Choosing among the T1 and T2′ conditions

Example 1: isodiazene with its N1–N2 bond stretched to 2.20 Å, in 6-31G

Isodiazene (H₂N₂, SMILES [NH2+]=[N-], with its heavy atoms numbered from the left), with its N1–N2 bond stretched from 1.19 to 2.20 Å. Its nuclei are fixed at these points, in Å:
N1 0 0 −0.888
N2 0 0 1.312
H3 0 −0.876 −1.483
H4 0 0.876 −1.483
We keep 12 electrons in 20 localized RHF/6-31G orbitals, and freeze 4 core electrons. Filled in Hartree–Fock: 1 = px(N1), 2 = σ(N1–N2), 3 = σ(N1–H3), 4 = σ(N1–H4), 5 = s(N2), 6 = py(N2). Empty: 7 = σ*(N1–N2), 8 = σ*(N1–H3), 9 = σ*(N1–H4), 10 = px(N2). Outer (empty, and beyond the valence shells): 11–14 = s, px, py, pz on N1; 15–18 = s, px, py, pz on N2; 19 = s on H3; 20 = s on H4.

H is the Hamiltonian in these orbitals, defined by its integrals rounded to doubles, and E₀ is its lowest singlet energy, in this finite basis and not the continuum. Energies are in millihartree, measured from the Hartree–Fock energy, rounded to −109.66325 hartree. Hartree–Fock means the solution that our iterations reach, which need not be the lowest. Bounds are proved, rounding errors included, and other numbers are only computed. The bounds are rounded outwards, and the windows between them come from the printed numbers. A solve can stop short of its optimum, usually by under 0.1 millihartree, so two solves of the same program can differ slightly.

A lower bound L comes from a semidefinite program that writes H − L as a sum of squares, plus terms that vanish at this electron number and spin. The P, Q and G conditions supply the squares O†O in which O is a sum of terms a_p a_q (P), of terms a†_p a†_q (Q), or of terms a†_p a_q and a constant (G). The T2′ condition supplies (C + u)†(C + u) + (C + v)(C + v)†, whose three-body parts cancel. Here C is a sum of cubic terms a†_p a_q a_r, and u and v are sums of single annihilators. The T1 condition supplies C†C + CC† with C a sum of terms a_p a_q a_r. For a singlet, T1 and T2′ each split by the spin of C, into a doublet and a quartet part. The quartet part of T2′ has no u or v, so it is plain T2. The dual program minimizes the energy over one- and two-electron density matrices that give the vanishing terms a zero mean and no allowed square a negative one. No real state need have these relaxed density matrices. A square's mean is a quadratic form in its coefficients, so each condition says that this form's matrix has no negative eigenvalue. To write it, we normal-order the terms with respect to Hartree–Fock, and count distinct products of spin-orbital operators as orthonormal.

An upper bound comes from a trial state, for which we try two or more choices of orbitals and starting point, suggested by a rough solve with the whole T2′ doublet, and keep the most promising. Apart from the bound, we compute the state's second-order perturbation correction, from a random sample of its terms if there are too many to sum.

A selected-CI trial state of about 500,000 determinants in natural orbitals gives E₀ ≤ −316.1, and second-order perturbation theory would lower its energy by 0.65. P and G alone give E₀ ≥ −471.3, so the window between the bounds is 155.2 wide.

P, Q, G and the whole T2′ doublet give E₀ ≥ −325.0, a window of 8.9. With all of T1 and the T2 quartet as well, E₀ ≥ −323.5, a window of 7.4.

In full, the cubic conditions have 2660 rows (T1 doublet), 1140 rows (T1 quartet), 8000 rows (T2′ doublet) and 3800 rows (T2 quartet), one for each independent cubic term. We now start again without them, and add only some at a time, chosen by where their three orbital indices lie. Each round tries several additions, and keeps the one that gains most per new row. We stop after nine rounds, or sooner if we have fewer than four additions to try, or if what is left to gain is under 3% of the rise from our first bound to the whole T2′ doublet's. The sets of orbitals are these.
set | what it holds | orbitals
occupied | the filled orbitals | 1–6
empty | the empty orbitals | 7–20
N2 | the orbitals that involve N2 | 2, 5–7, 10, 15–18
correlated | the orbitals whose occupation changes most in the trial state | 1, 2, 5–7, 10

Before trying a change, we find the lowest and the fifth-lowest eigenvalue of the enlarged matrix at the present relaxed density matrices, in thousandths. A negative eigenvalue is a violation, and any above −0.05 is shown as 0.

For each cubic condition we consider all its rows, those with a repeated index, and those with at least one, two or three indices in each set. A round's candidates are the ones that would add at least 20 rows and at least 25% to our cubic rows, with only one of each size for each condition. If there are more than nine, we make a quick estimate of the lowest eigenvalue with each, and try the six with the lowest ratio of that to √(new rows), and three others at random. We also try Q in every round until we add it.

Round 1. We try Q and 9 of the 43 candidates.
addition | new rows | lowest eigenvalue | fifth
(a) Q, in full | 400 | −258.4 | −25.8
(b) T1 doublet, all three indices in the correlated set | 70 | −204.6 | −8.0
(c) T1 doublet, all three indices in the N2 set | 240 | −242.7 | −193.7
(d) T1 doublet, a repeated index | 380 | −236.8 | −234.7
(e) T1 quartet, at least one index in the N2 set | 975 | −28.2 | −26.5
(f) T2′ doublet, all three indices in the correlated set | 216 | −366.8 | −152.5
(g) T2′ doublet, all three indices in the N2 set | 729 | −351.1 | −108.9
(h) T2′ doublet, a repeated index | 1160 | −341.8 | −228.3
(i) T2 quartet, all three indices in the correlated set | 90 | −169.2 | −62.9
(j) T2 quartet, at least one index in the empty set | 3710 | −168.6 | −59.5
Gains (here and below, from the unrounded bounds), largest first: (a) 79.0, (h) 69.8, (f) 62.1, (g) 58.2, (c) 44.6, (d) 43.1, (j) 24.0, (b) 11.4, (i) 10.6, (e) 2.0.
We add (f), which gives E₀ ≥ −409.1, a window of 93.0.

Round 2, with 216 rows of T2′ doublet. We try Q and 9 of the 44 candidates.
addition | new rows | lowest eigenvalue | fifth
(a) Q, in full | 400 | −97.6 | −6.8
(b) T1 doublet, all three indices in the N2 set | 240 | −11.1 | −4.7
(c) T1 doublet, a repeated index | 380 | −85.1 | −82.2
(d) T1 quartet, at least two indices in the correlated set | 230 | −5.0 | −1.5
(e) T2′ doublet, all three indices in the occupied set | 152 | −74.1 | −25.6
(f) T2′ doublet, at least two indices in the occupied set | 1568 | −105.2 | −45.2
(g) T2′ doublet, at least two indices in the correlated set | 1512 | −87.3 | −33.9
(h) T2′ doublet, a repeated index | 1064 | −109.3 | −36.1
(i) T2 quartet, all three indices in the correlated set | 90 | −26.7 | 0
(j) T2 quartet, a repeated index | 380 | −2.7 | −0.9
Gains, largest first: (f) 31.8, (g) 31.2, (h) 27.0, (a) 19.7, (e) 6.5, (c) 5.1, (b) 1.7, (i) 0.67, (d) 0.21, (j) 0.20.
We add (a), which gives E₀ ≥ −389.5, a window of 73.4.

Round 3, with 216 rows of T2′ doublet and 400 rows of Q. We try 9 of the 44 candidates.
addition | new rows | lowest eigenvalue | fifth
(a) T1 doublet, all three indices in the correlated set | 70 | −4.9 | 0
(b) T1 doublet, at least two indices in the N2 set | 1131 | −12.0 | −3.6
(c) T2′ doublet, at least one index in the occupied set | 5048 | −48.6 | −26.1
(d) T2′ doublet, at least two indices in the correlated set | 1512 | −25.6 | −11.9
(e) T2′ doublet, at least one index in the correlated set | 5040 | −44.7 | −20.9
(f) T2′ doublet, in full | 7784 | −51.3 | −29.7
(g) T2 quartet, all three indices in the correlated set | 90 | −14.4 | 0
(h) T2 quartet, at least two indices in the correlated set | 804 | −20.9 | −4.1
(i) T2 quartet, at least one index in the N2 set | 3195 | −23.2 | −9.0
Gains, largest first: (f) 64.5, (c) 54.5, (e) 48.0, (d) 19.0, (i) 9.9, (h) 3.0, (b) 2.6, (g) 0.27, (a) 0.05.
We add (d), which gives E₀ ≥ −370.4, a window of 54.3.

Round 4, with 1728 rows of T2′ doublet and 400 rows of Q. We try 9 of the 32 candidates.
addition | new rows | lowest eigenvalue | fifth
(a) T1 doublet, at least one index in the correlated set | 1750 | −11.9 | −6.6
(b) T1 doublet, at least two indices in the N2 set | 1131 | −2.1 | −0.1
(c) T1 quartet, at least two indices in the empty set | 910 | −1.7 | −1.0
(d) T2′ doublet, at least two indices in the occupied set | 800 | −15.7 | −8.8
(e) T2′ doublet, at least one index in the occupied set | 3680 | −32.8 | −18.6
(f) T2′ doublet, at least one index in the correlated set | 3528 | −25.5 | −13.4
(g) T2′ doublet, a repeated index | 812 | −14.7 | −7.9
(h) T2′ doublet, in full | 6272 | −33.9 | −22.2
(i) T2 quartet, at least two indices in the correlated set | 804 | −12.0 | 0
Gains, largest first: (h) 45.4, (e) 40.7, (f) 29.0, (g) 18.2, (d) 17.6, (a) 5.2, (b) 0.78, (i) 0.73, (c) 0.23.
We add (g), which gives E₀ ≥ −352.3, a window of 36.2.

Round 5, with 2540 rows of T2′ doublet and 400 rows of Q. We try 9 of the 29 candidates.
addition | new rows | lowest eigenvalue | fifth
(a) T1 doublet, all three indices in the empty set | 910 | 0 | 0
(b) T1 doublet, in full | 2660 | −7.1 | −6.0
(c) T2′ doublet, at least two indices in the occupied set | 684 | −9.1 | −4.0
(d) T2′ doublet, at least one index in the occupied set | 3348 | −16.9 | −8.5
(e) T2′ doublet, at least two indices in the empty set | 4776 | −15.0 | −5.3
(f) T2′ doublet, at least one index in the empty set | 5436 | −17.5 | −9.3
(g) T2′ doublet, at least one index in the correlated set | 3276 | −14.9 | −7.7
(h) T2′ doublet, in full | 5460 | −17.5 | −9.5
(i) T2 quartet, at least one index in the empty set | 3710 | −5.3 | −2.1
Gains, largest first: (h) 27.2, (f) 27.1, (d) 25.0, (g) 22.4, (e) 19.7, (c) 12.6, (b) 6.0, (i) 2.1, (a) 0.00.
We add (c), which gives E₀ ≥ −339.7, a window of 23.6.

Round 6, with 3224 rows of T2′ doublet and 400 rows of Q. We try 9 of the 23 candidates.
addition | new rows | lowest eigenvalue | fifth
(a) T1 doublet, at least one index in the correlated set | 1750 | −6.5 | −4.0
(b) T1 doublet, at least one index in the empty set | 2590 | −6.5 | −4.0
(c) T1 doublet, at least one index in the N2 set | 2220 | −2.8 | −1.2
(d) T1 doublet, in full | 2660 | −6.6 | −4.3
(e) T2′ doublet, at least one index in the correlated set | 2664 | −6.7 | −2.7
(f) T2′ doublet, all three indices in the empty set | 2112 | −2.6 | −1.0
(g) T2′ doublet, in full | 4776 | −8.3 | −3.6
(h) T2′ doublet, at least two indices in the N2 set | 1656 | −3.9 | −0.9
(i) T2 quartet, all three indices in the empty set | 1274 | 0 | 0
Gains, largest first: (g) 14.7, (e) 11.7, (f) 4.0, (d) 3.6, (h) 3.3, (b) 3.2, (a) 2.1, (c) 0.65, (i) 0.01.
We add (e), which gives E₀ ≥ −328.0, a window of 11.9.

Round 7, with 5888 rows of T2′ doublet and 400 rows of Q. We try 9 of the 12 candidates.
addition | new rows | lowest eigenvalue | fifth
(a) T1 doublet, at least one index in the correlated set | 1750 | −4.8 | −2.5
(b) T1 doublet, at least one index in the empty set | 2590 | −4.9 | −2.5
(c) T1 doublet, at least one index in the N2 set | 2220 | −1.8 | −0.5
(d) T1 doublet, in full | 2660 | −4.9 | −2.7
(e) T2′ doublet, in full | 2112 | −2.0 | −0.9
(f) T2 quartet, at least one index in the correlated set | 2526 | −2.0 | 0
(g) T2 quartet, at least one index in the empty set | 3710 | −1.8 | 0
(h) T2 quartet, at least two indices in the N2 set | 1611 | −1.0 | 0
(i) T2 quartet, in full | 3800 | −2.0 | 0
Gains, largest first: (e) 3.0, (d) 1.6, (b) 1.5, (a) 1.2, (c) 0.00, (f) 0.00, (g) 0.00, (h) 0.00, (i) 0.00.
We add (e), which gives E₀ ≥ −325.0, a window of 8.9.

Example 2: silylamine with its N–Si bond stretched to 2.95 Å, in 6-31G

The definitions and methods carry over from above, with every symbol now referring to this example.

Silylamine (H₅NSi, SMILES N[SiH3]), with its N–Si bond stretched from 1.72 to 2.95 Å. Its nuclei are fixed at these points, in Å:
N 1.942 0.101 0
Si −1.005 −0.02 0
H3 2.439 −0.202 0.822
H4 2.439 −0.202 −0.822
H5 −1.411 0.673 1.22
H6 −1.58 −1.375 0
H7 −1.411 0.673 −1.22
We keep 14 electrons in 26 localized RHF/6-31G orbitals, and freeze 12 core electrons. Filled in Hartree–Fock: 1 = sp(N), 2 = σ(N–Si), 3 = σ(N–H3), 4 = σ(N–H4), 5 = σ(Si–H5), 6 = σ(Si–H6), 7 = σ(Si–H7). Empty: 8 = σ*(N–Si), 9 = σ*(N–H3), 10 = σ*(N–H4), 11 = σ*(Si–H5), 12 = σ*(Si–H6), 13 = σ*(Si–H7). Outer (empty, and beyond the valence shells): 14–17 = s, px, py, pz on N; 18–21 = s, px, py, pz on Si; 22 = s on H3; 23 = s on H4; 24 = s on H5; 25 = s on H6; 26 = s on H7.

Energies are in millihartree, measured from the Hartree–Fock energy, rounded to −346.04001 hartree.

A selected-CI trial state of about 500,000 determinants in localized orbitals gives E₀ ≤ −240.3, and second-order perturbation theory would lower its energy by 2.3. P, Q and G give E₀ ≥ −302.0, so the window between the bounds is 61.7 wide.

P, Q, G and the whole T2′ doublet give E₀ ≥ −245.0, a window of 4.7. With all of T1 and the T2 quartet as well, E₀ ≥ −244.8, a window of 4.5.

In full, the cubic conditions have 5850 rows (T1 doublet), 2600 rows (T1 quartet), 17576 rows (T2′ doublet) and 8450 rows (T2 quartet), one for each independent cubic term. The sets of orbitals are these.
set | what it holds | orbitals
occupied | the filled orbitals | 1–7
valence | the valence orbitals | 1–13
Si | the orbitals that involve Si | 2, 5–8, 11–13, 18–21
correlated | the orbitals whose occupation changes most in the trial state | 1, 2, 8, 12

Round 1. We try 9 of the 54 candidates.
addition | new rows | lowest eigenvalue | fifth
(a) T1 doublet, all three indices in the valence set | 728 | −11.3 | −9.9
(b) T1 doublet, all three indices in the Si set | 572 | −11.8 | −10.5
(c) T1 quartet, at least one index in the correlated set | 1060 | −6.5 | −5.6
(d) T2′ doublet, all three indices in the valence set | 2197 | −27.5 | −22.0
(e) T2′ doublet, all three indices in the Si set | 1728 | −26.8 | −18.7
(f) T2′ doublet, at least one index in the Si set | 14832 | −38.3 | −28.4
(g) T2′ doublet, at least one index in the correlated set | 6928 | −33.5 | −17.1
(h) T2 quartet, at least one index in the occupied set | 5201 | −11.5 | −9.9
(i) T2 quartet, all three indices in the correlated set | 24 | −3.6 | 0
Gains (here and below, from the unrounded bounds), largest first: (f) 36.5, (g) 27.7, (h) 19.8, (d) 18.7, (e) 15.8, (a) 5.4, (b) 5.3, (c) 2.2, (i) 0.04.
We add (b), which gives E₀ ≥ −296.6, a window of 56.3.

Round 2, with 572 rows of T1 doublet. We try 9 of the 47 candidates.
addition | new rows | lowest eigenvalue | fifth
(a) T1 doublet, at least two indices in the occupied set | 895 | −6.5 | −3.7
(b) T1 doublet, all three indices in the valence set | 560 | −8.8 | −4.9
(c) T1 doublet, at least two indices in the correlated set | 283 | −6.9 | −2.3
(d) T1 doublet, a repeated index | 518 | −2.0 | −1.2
(e) T1 quartet, at least one index in the correlated set | 1060 | −5.5 | −3.0
(f) T2′ doublet, all three indices in the valence set | 2197 | −21.4 | −14.3
(g) T2′ doublet, at least two indices in the valence set | 8788 | −32.7 | −21.0
(h) T2′ doublet, at least one index in the correlated set | 6928 | −30.8 | −14.6
(i) T2 quartet, all three indices in the occupied set | 147 | −4.4 | −0.9
Gains, largest first: (g) 43.5, (h) 23.6, (f) 13.5, (b) 2.3, (a) 2.0, (e) 1.5, (d) 1.0, (c) 0.59, (i) 0.38.
We add (f), which gives E₀ ≥ −283.2, a window of 42.9.

Round 3, with 572 rows of T1 doublet and 2197 rows of T2′ doublet. We try 9 of the 35 candidates.
addition | new rows | lowest eigenvalue | fifth
(a) T1 quartet, at least one index in the correlated set | 1060 | −1.5 | −0.5
(b) T2′ doublet, at least one index in the occupied set | 8736 | −14.4 | −9.1
(c) T2′ doublet, at least two indices in the valence set | 6591 | −11.5 | −8.1
(d) T2′ doublet, at least one index in the valence set | 13182 | −16.0 | −10.0
(e) T2′ doublet, all three indices in the Si set | 1216 | −6.9 | −3.6
(f) T2′ doublet, at least two indices in the Si set | 6304 | −11.8 | −7.1
(g) T2′ doublet, at least one index in the correlated set | 5460 | −12.2 | −7.4
(h) T2 quartet, at least one index in the valence set | 7436 | −3.6 | −2.9
(i) T2 quartet, at least two indices in the Si set | 3732 | −2.3 | −1.9
Gains, largest first: (d) 38.0, (b) 35.4, (c) 30.0, (g) 23.9, (f) 15.7, (h) 9.0, (e) 7.7, (i) 2.1, (a) 0.10.
We add (e), which gives E₀ ≥ −275.5, a window of 35.2.

Round 4, with 572 rows of T1 doublet and 3413 rows of T2′ doublet. We try 9 of the 32 candidates.
addition | new rows | lowest eigenvalue | fifth
(a) T1 doublet, at least one index in the Si set | 4368 | −3.8 | −1.6
(b) T2′ doublet, at least two indices in the occupied set | 1719 | −5.1 | −2.9
(c) T2′ doublet, at least one index in the occupied set | 7968 | −11.6 | −6.9
(d) T2′ doublet, at least two indices in the valence set | 5823 | −9.8 | −5.8
(e) T2′ doublet, at least one index in the valence set | 12030 | −12.8 | −8.1
(f) T2′ doublet, at least one index in the correlated set | 4848 | −9.8 | −5.4
(g) T2′ doublet, a repeated index | 1263 | −4.3 | −2.5
(h) T2 quartet, at least two indices in the occupied set | 1477 | −1.3 | −0.1
(i) T2 quartet, at least two indices in the Si set | 3732 | −0.6 | −0.3
Gains, largest first: (e) 30.3, (c) 28.3, (d) 23.8, (f) 19.5, (b) 12.3, (g) 11.7, (a) 0.93, (h) 0.45, (i) 0.10.
We add (g), which gives E₀ ≥ −263.8, a window of 23.5.

Round 5, with 572 rows of T1 doublet and 4676 rows of T2′ doublet. We try 9 of the 27 candidates.
addition | new rows | lowest eigenvalue | fifth
(a) T1 doublet, at least one index in the correlated set | 1976 | −3.5 | −1.7
(b) T2′ doublet, at least two indices in the occupied set | 1494 | −3.1 | −1.1
(c) T2′ doublet, at least one index in the occupied set | 7518 | −6.5 | −4.1
(d) T2′ doublet, at least two indices in the valence set | 5412 | −6.2 | −3.3
(e) T2′ doublet, at least one index in the valence set | 11208 | −7.2 | −4.5
(f) T2′ doublet, at least one index in the correlated set | 4608 | −6.2 | −3.2
(g) T2′ doublet, in full | 12900 | −7.2 | −4.6
(h) T2 quartet, at least one index in the occupied set | 5201 | −1.3 | −0.8
(i) T2 quartet, at least one index in the correlated set | 3368 | −1.4 | −0.4
Gains, largest first: (g) 18.8, (e) 18.7, (c) 17.7, (d) 16.6, (f) 14.1, (b) 7.3, (h) 1.3, (a) 0.46, (i) 0.23.
We add (b), which gives E₀ ≥ −256.4, a window of 16.1.

Round 6, with 572 rows of T1 doublet and 6170 rows of T2′ doublet. We try 9 of the 24 candidates.
addition | new rows | lowest eigenvalue | fifth
(a) T1 doublet, at least one index in the occupied set | 3166 | −3.1 | −0.4
(b) T1 doublet, at least two indices in the valence set | 2501 | −3.2 | −0.8
(c) T1 doublet, at least one index in the valence set | 4570 | −4.1 | −1.4
(d) T1 doublet, at least two indices in the Si set | 2016 | −0.3 | 0
(e) T1 doublet, at least one index in the correlated set | 1976 | −4.0 | −0.9
(f) T1 doublet, in full | 5278 | −4.2 | −1.6
(g) T2′ doublet, at least two indices in the Si set | 4092 | −1.8 | −1.1
(h) T2′ doublet, at least one index in the correlated set | 3822 | −3.5 | −2.0
(i) T2′ doublet, in full | 11406 | −4.6 | −3.0
Gains, largest first: (i) 11.5, (h) 8.2, (g) 3.5, (f) 1.2, (c) 0.89, (e) 0.38, (b) 0.35, (a) 0.30, (d) 0.00.
We add (h), which gives E₀ ≥ −248.3, a window of 8.0.

Round 7, with 572 rows of T1 doublet and 9992 rows of T2′ doublet. We try 9 of the 15 candidates.
addition | new rows | lowest eigenvalue | fifth
(a) T1 doublet, at least one index in the occupied set | 3166 | −1.2 | 0
(b) T1 doublet, at least one index in the valence set | 4570 | −1.9 | −0.2
(c) T1 doublet, in full | 5278 | −1.9 | −0.4
(d) T2′ doublet, at least one index in the occupied set | 3648 | −1.2 | −0.7
(e) T2′ doublet, at least one index in the valence set | 5892 | −1.6 | −0.8
(f) T2′ doublet, at least one index in the Si set | 5946 | −0.9 | −0.4
(g) T2′ doublet, in full | 7584 | −1.6 | −0.9
(h) T2 quartet, at least two indices in the Si set | 3732 | 0 | 0
(i) T2 quartet, at least one index in the Si set | 7176 | −0.1 | 0
Gains, largest first: (e) 3.3, (g) 3.3, (d) 3.0, (f) 1.3, (c) 0.24, (a) 0.00, (b) 0.00, (h) 0.00, (i) 0.00.
We add (d), which gives E₀ ≥ −245.3, a window of 5.0.

Example 3: iminoborane with its N–B–H3 angle at 105°, in 6-31G

The definitions and methods carry over from above, with every symbol now referring to this example.

Iminoborane (BH₂N, SMILES B=N), with its N–B–H3 angle set to 105°. Its nuclei are fixed at these points, in Å:
B −0.044 −0.761 0
N −0.1 0.478 0
H3 1.069 −1.006 0
H4 −0.145 1.466 0
We keep 10 electrons in 20 localized RHF/6-31G orbitals, and freeze 4 core electrons. Filled in Hartree–Fock: 1 = σ(B–N), 2 = πz(B–N), 3 = π(B–N), 4 = σ(B–H3), 5 = σ(N–H4). Empty: 6 = σ*(B–N), 7 = πz*(B–N), 8 = π*(B–N), 9 = σ*(B–H3), 10 = σ*(N–H4). Outer (empty, and beyond the valence shells): 11–14 = s, px, py, pz on B; 15–18 = s, px, py, pz on N; 19 = s on H3; 20 = s on H4.

Energies are in millihartree, measured from the Hartree–Fock energy, rounded to −80.18162 hartree.

A selected-CI trial state of about 1 million determinants in localized orbitals gives E₀ ≤ −210.0, and second-order perturbation theory would lower its energy by 0.11. P, Q and G give E₀ ≥ −251.9, so the window between the bounds is 41.9 wide.

P, Q, G and the whole T2′ doublet give E₀ ≥ −211.7, a window of 1.7. All of T1 and the T2 quartet add less than 0.1 to that.

In full, the cubic conditions have 2660 rows (T1 doublet), 1140 rows (T1 quartet), 8000 rows (T2′ doublet) and 3800 rows (T2 quartet), one for each independent cubic term. The sets of orbitals are these.
set | what it holds | orbitals
occupied | the filled orbitals | 1–5
B | the orbitals that involve B | 1–4, 6–9, 11–14
π | the π bonds and antibonds | 2, 3, 7, 8
correlated | the orbitals whose occupation changes most in the trial state | 2–5, 7–9

Round 1. We try 9 of the 53 candidates.
addition | new rows | lowest eigenvalue | fifth
(a) T1 doublet, all three indices in the π set | 20 | −2.5 | 0
(b) T1 doublet, all three indices in the correlated set | 112 | −8.3 | −2.9
(c) T1 doublet, in full | 2660 | −14.2 | −7.4
(d) T1 quartet, at least two indices in the occupied set | 160 | −3.0 | −0.5
(e) T1 quartet, at least two indices in the π set | 100 | −1.8 | 0
(f) T2′ doublet, at least two indices in the occupied set | 1250 | −16.6 | −10.2
(g) T2′ doublet, all three indices in the B set | 1728 | −17.9 | −13.6
(h) T2′ doublet, all three indices in the correlated set | 343 | −13.7 | −10.2
(i) T2 quartet, all three indices in the correlated set | 147 | −8.2 | −3.8
Gains (here and below, from the unrounded bounds), largest first: (f) 18.7, (c) 11.2, (g) 8.4, (h) 2.2, (i) 0.83, (b) 0.79, (d) 0.54, (a) 0.05, (e) 0.03.
We add (f), which gives E₀ ≥ −233.1, a window of 23.1.

Round 2, with 1250 rows of T2′ doublet. We try 9 of the 37 candidates.
addition | new rows | lowest eigenvalue | fifth
(a) T1 doublet, at least one index in the correlated set | 1932 | −3.2 | −1.9
(b) T1 quartet, at least one index in the occupied set | 685 | −1.7 | −0.3
(c) T2′ doublet, at least one index in the occupied set | 3375 | −9.8 | −5.9
(d) T2′ doublet, all three indices in the B set | 1280 | −7.1 | −4.1
(e) T2′ doublet, at least two indices in the π set | 536 | −4.8 | −2.8
(f) T2′ doublet, at least two indices in the correlated set | 1350 | −7.6 | −4.5
(g) T2′ doublet, at least one index in the correlated set | 4590 | −11.4 | −7.3
(h) T2′ doublet, a repeated index | 870 | −4.7 | −2.4
(i) T2 quartet, all three indices in the B set | 792 | −2.1 | −0.9
Gains, largest first: (g) 19.4, (c) 19.3, (f) 9.7, (d) 8.3, (h) 6.1, (e) 5.3, (a) 1.7, (i) 0.41, (b) 0.18.
We add (e), which gives E₀ ≥ −227.9, a window of 17.9.

Round 3, with 1786 rows of T2′ doublet. We try 9 of the 32 candidates.
addition | new rows | lowest eigenvalue | fifth
(a) T1 doublet, at least two indices in the correlated set | 749 | −0.3 | 0
(b) T2′ doublet, at least one index in the occupied set | 3003 | −6.8 | −3.3
(c) T2′ doublet, all three indices in the B set | 1008 | −4.3 | −1.7
(d) T2′ doublet, at least two indices in the B set | 3624 | −6.4 | −2.9
(e) T2′ doublet, at least two indices in the correlated set | 814 | −3.8 | −1.6
(f) T2′ doublet, at least one index in the correlated set | 4054 | −7.6 | −3.6
(g) T2′ doublet, a repeated index | 754 | −3.2 | −1.7
(h) T2 quartet, all three indices in the B set | 792 | −0.7 | −0.1
(i) T2 quartet, at least one index in the B set | 3576 | −1.6 | −1.0
Gains, largest first: (b) 14.6, (f) 14.1, (d) 10.7, (c) 5.6, (g) 5.4, (e) 4.4, (i) 1.5, (h) 0.08, (a) 0.00.
We add (g), which gives E₀ ≥ −222.5, a window of 12.5.

Round 4, with 2540 rows of T2′ doublet. We try 9 of the 28 candidates.
addition | new rows | lowest eigenvalue | fifth
(a) T1 doublet, at least two indices in the correlated set | 749 | 0 | 0
(b) T2′ doublet, at least one index in the occupied set | 2808 | −3.6 | −2.0
(c) T2′ doublet, all three indices in the B set | 804 | −2.2 | −1.0
(d) T2′ doublet, at least two indices in the B set | 3276 | −3.9 | −1.7
(e) T2′ doublet, at least one index in the B set | 5124 | −4.5 | −2.3
(f) T2′ doublet, at least one index in the π set | 2340 | −3.4 | −1.7
(g) T2′ doublet, at least two indices in the correlated set | 756 | −2.2 | −1.0
(h) T2′ doublet, at least one index in the correlated set | 3744 | −4.3 | −2.1
(i) T2 quartet, at least two indices in the B set | 2472 | −0.3 | −0.1
Gains, largest first: (e) 10.3, (b) 9.8, (h) 9.7, (f) 7.8, (d) 7.5, (c) 3.7, (g) 3.4, (i) 0.01, (a) 0.00.
We add (c), which gives E₀ ≥ −218.8, a window of 8.8.

Round 5, with 3344 rows of T2′ doublet. We try 9 of the 22 candidates.
addition | new rows | lowest eigenvalue | fifth
(a) T1 quartet, at least one index in the correlated set | 854 | 0 | 0
(b) T2′ doublet, at least one index in the occupied set | 2304 | −2.5 | −1.3
(c) T2′ doublet, at least two indices in the B set | 2472 | −1.8 | −0.7
(d) T2′ doublet, at least one index in the B set | 4320 | −3.1 | −1.4
(e) T2′ doublet, at least one index in the π set | 1836 | −2.5 | −1.0
(f) T2′ doublet, at least one index in the correlated set | 3060 | −3.1 | −1.3
(g) T2′ doublet, in full | 4656 | −3.3 | −1.5
(h) T2 quartet, at least two indices in the B set | 2472 | 0 | 0
(i) T2 quartet, at least one index in the π set | 1880 | 0 | 0
Gains, largest first: (g) 7.0, (d) 6.6, (b) 6.4, (f) 6.2, (e) 4.8, (c) 3.8, (a) 0.00, (h) 0.00, (i) 0.00.
We add (b), which gives E₀ ≥ −212.4, a window of 2.4.

Example 4: MgN⁺ at 2.60 Å (singlet), in 6-31G*

The definitions and methods carry over from above, with every symbol now referring to this example.

MgN⁺, with its nuclei 2.60 Å apart along z. We keep 6 electrons in 26 localized RHF/6-31G* orbitals, and freeze 12 core electrons. Filled in Hartree–Fock: 1 = σ(Mg–N), 2 = s(N), 3 = px(N). Empty: 4 = sp(Mg), 5 = py(Mg), 6 = px(Mg), 7 = σ*(Mg–N), 8 = py(N). Outer (empty, and beyond the valence shells): 9–17 = s, px, py, pz, dxy, dyz, dz², dxz, dx²−y² on Mg; 18–26 = s, px, py, pz, dxy, dyz, dz², dxz, dx²−y² on N.

Energies are in millihartree, measured from the Hartree–Fock energy, rounded to −253.54998 hartree.

A selected-CI trial state of about 200,000 determinants in natural orbitals gives E₀ ≤ −205.5, and second-order perturbation theory would lower its energy by less than 0.01. P, Q and G give E₀ ≥ −252.2, so the window between the bounds is 46.7 wide.

P, Q, G and the whole T2′ doublet give E₀ ≥ −209.2, a window of 3.7. All of T1 and the T2 quartet add less than 0.1 to that.

In full, the cubic conditions have 5850 rows (T1 doublet), 2600 rows (T1 quartet), 17576 rows (T2′ doublet) and 8450 rows (T2 quartet), one for each independent cubic term. The sets of orbitals are these.
set | what it holds | orbitals
occupied | the filled orbitals | 1–3
empty | the empty orbitals | 4–26
valence | the valence orbitals | 1–8
correlated | the orbitals whose occupation changes most in the trial state | 1–5, 7, 8, 20

Round 1. We try 9 of the 40 candidates.
addition | new rows | lowest eigenvalue | fifth
(a) T1 doublet, at least one index in the empty set | 5842 | −5.1 | −1.7
(b) T2′ doublet, at least one index in the occupied set | 5409 | −28.9 | −10.7
(c) T2′ doublet, at least two indices in the empty set | 16928 | −13.3 | −2.3
(d) T2′ doublet, at least one index in the empty set | 17549 | −19.8 | −9.0
(e) T2′ doublet, all three indices in the correlated set | 512 | −10.2 | −2.2
(f) T2′ doublet, at least two indices in the correlated set | 3968 | −27.8 | −11.5
(g) T2′ doublet, at least one index in the correlated set | 11744 | −33.4 | −13.0
(h) T2′ doublet, a repeated index | 1976 | −12.0 | −2.1
(i) T2′ doublet, in full | 17576 | −33.4 | −13.1
Gains (here and below, from the unrounded bounds), largest first: (i) 42.9, (g) 42.4, (f) 38.0, (d) 34.8, (b) 32.0, (c) 16.6, (h) 4.6, (e) 1.2, (a) 0.65.
We add (f), which gives E₀ ≥ −214.2, a window of 8.7.

Round 2, with 3968 rows of T2′ doublet. We try 9 of the 25 candidates.
addition | new rows | lowest eigenvalue | fifth
(a) T1 doublet, at least two indices in the empty set | 5635 | 0 | 0
(b) T2′ doublet, at least one index in the occupied set | 2916 | −3.5 | −0.5
(c) T2′ doublet, in full | 13608 | −4.0 | −0.8
(d) T2′ doublet, at least one index in the valence set | 7828 | −3.8 | −0.8
(e) T2′ doublet, at least one index in the correlated set | 7776 | −3.8 | −0.6
(f) T2′ doublet, a repeated index | 1368 | −2.2 | −0.3
(g) T2 quartet, at least one index in the occupied set | 2631 | −0.2 | 0
(h) T2 quartet, at least one index in the correlated set | 5696 | −0.4 | −0.1
(i) T2 quartet, in full | 8450 | −0.5 | −0.2
Gains, largest first: (c) 4.8, (d) 4.5, (e) 4.4, (b) 3.3, (f) 2.3, (a) 0.00, (g) 0.00, (h) 0.00, (i) 0.00.
We add (f), which gives E₀ ≥ −211.9, a window of 6.4.

Round 3, with 5336 rows of T2′ doublet. We try 9 of the 22 candidates.
addition | new rows | lowest eigenvalue | fifth
(a) T1 doublet, all three indices in the empty set | 4048 | 0 | 0
(b) T1 quartet, at least two indices in the empty set | 2530 | 0 | 0
(c) T2′ doublet, at least one index in the occupied set | 2754 | −1.2 | −0.3
(d) T2′ doublet, in full | 12240 | −1.6 | −0.4
(e) T2′ doublet, at least one index in the correlated set | 7344 | −1.5 | −0.4
(f) T2 quartet, at least one index in the occupied set | 2631 | 0 | 0
(g) T2 quartet, at least one index in the empty set | 8441 | −0.3 | −0.1
(h) T2 quartet, at least one index in the correlated set | 5696 | −0.3 | −0.1
(i) T2 quartet, in full | 8450 | −0.3 | −0.1
Gains, largest first: (d) 2.6, (e) 2.3, (c) 1.5, (a) 0.00, (b) 0.00, (f) 0.00, (g) 0.00, (h) 0.00, (i) 0.00.
We add (c), which gives E₀ ≥ −210.4, a window of 4.9.